Ising chain of four spins with a uniform cavity mode

With Pauli matrices X, Y, Z, and no cut-off on the quanta, whose energy is the unit,
H = h + a†a + gV(a + a†), g = 0.4,
h = X₁ + X₂ + X₃ + X₄ − 0.5(Z₁Z₂ + Z₂Z₃ + Z₃Z₄),
V = Z₁ + Z₂ + Z₃ + Z₄.
Enclose the lowest energy E.

Bounds are rounded outwards (lower ones down, upper ones up). Gaps come from the printed numbers.

h has the lowest level −4.188. With |A|² = A†A, dropping |a + gV|² leaves h − 0.16V² ≥ −5.503, where
V² = 4 + 2(Z₁Z₂ + Z₁Z₃ + Z₁Z₄ + Z₂Z₃ + Z₂Z₄ + Z₃Z₄).
The bound ignores the commutators
C = [h, V] = −2i(Y₁ + Y₂ + Y₃ + Y₄),
D = [V, C] = −4(X₁ + X₂ + X₃ + X₄),
C†C = 16 + 8(Y₁Y₂ + Y₁Y₃ + Y₁Y₄ + Y₂Y₃ + Y₂Y₄ + Y₃Y₄).

Eigenstates have ⟨[H, Va]⟩ = ⟨(C − V)a − gV²⟩ = 0. Adding cg times this and its adjoint turns the square into |a + g(1 − c)V − gcC|², and leaves h − g²[(1 + c²)V² − c(1 − c)D + c²C†C]. Its lowest level, a lower bound on E for any c, is at least −5.365 at c = 0.1, −5.333 at 0.15, −5.327 at 0.2, −5.348 at 0.25 and −5.398 at 0.3 (near the best of eleven values tried, 10 ms in all). For c = 0.2 the operator is
h − 0.1664V² + 0.0256D − 0.0064C†C = −0.768 + 0.8976(X₁ + X₂ + X₃ + X₄) − 0.0512(Y₁Y₂ + Y₁Y₃ + Y₁Y₄ + Y₂Y₃ + Y₂Y₄ + Y₃Y₄) − 0.8328(Z₁Z₂ + Z₂Z₃ + Z₃Z₄) − 0.3328(Z₁Z₃ + Z₁Z₄ + Z₂Z₄).

The adiabatic bound works with the coordinate q = (a + a†)/2 instead. The zero-point energy of an oscillator of frequency κ gives a†a ≥ (1 − κ²)q² − (1 − κ)/2, and what is left can be minimized at each q. The lowest level of h + 0.8qV is concave in q, so it lies above its chords, and its slope is at most 3.2 in size. At q = 0, ±0.25, …, ±2 it is at least −4.189, −4.363, −4.785, −5.334, −5.952, −6.612, −7.301, −8.01, −8.735. With κ = 0.15 the worst piece is −3.167 − 2.756q + 0.9775q² − 0.425, at q ≈ 1.410, so E ≥ −5.535. A finer and wider grid gives −5.532 at κ = 0.15, and a coherent state at q = 1.375 gives E ≤ −5.062.

Ritz gives −4.587 with 1 quantum, −4.811 with 2, −5.047 with 4 and −5.1286 with 8. From below, E ≥ x if every 16×16 pivot Fₙ = h + n − x − (n + 1)g²VFₙ₊₁⁻¹V is positive, where a completed square shows Fₙ ≥ n/2 for large n. With that and Ritz at 24 quanta, E is in [−5.1299253, −5.1299252] (60 ms). Relative to the shift from h's level (≈ 0.942) the gaps are 40% (square), 21% (commutator) and 43% (adiabatic).

uncertified means | h | V² | D | C†C
lowest level at c = 0 | −3.81 | 10.59 | 11.71 | 5.58
at c = 0.2 | −3.61 | 11.70 | 10.40 | 6.21
Ritz state, with ⟨a†a⟩ ≈ 1.6 | −3.29 | 12.21 | 8.91 | 14.22

As g varies, with the lower bounds on the left:
g | square | commutator (c) | adiabatic (κ) | E | coherent state
0.1 | −4.250 | −4.231 (0.25) | −4.239 (0.9) | [−4.216, −4.215] | −4.188
0.2 | −4.447 | −4.375 (0.25) | −4.403 (0.65) | [−4.311, −4.310] | −4.188
0.3 | −4.834 | −4.690 (0.25) | −4.775 (0.3) | [−4.540, −4.539] | −4.353
0.4 | −5.503 | −5.327 (0.2) | −5.532 (0.15) | [−5.130, −5.129] | −5.062
0.6 | −8.038 | −7.928 (0.1) | −8.303 (0.05) | [−7.829, −7.828] | −7.813
0.8 | −12.202 | −12.139 (0.05) | −12.582 (0.05) | [−12.088, −12.087] | −12.080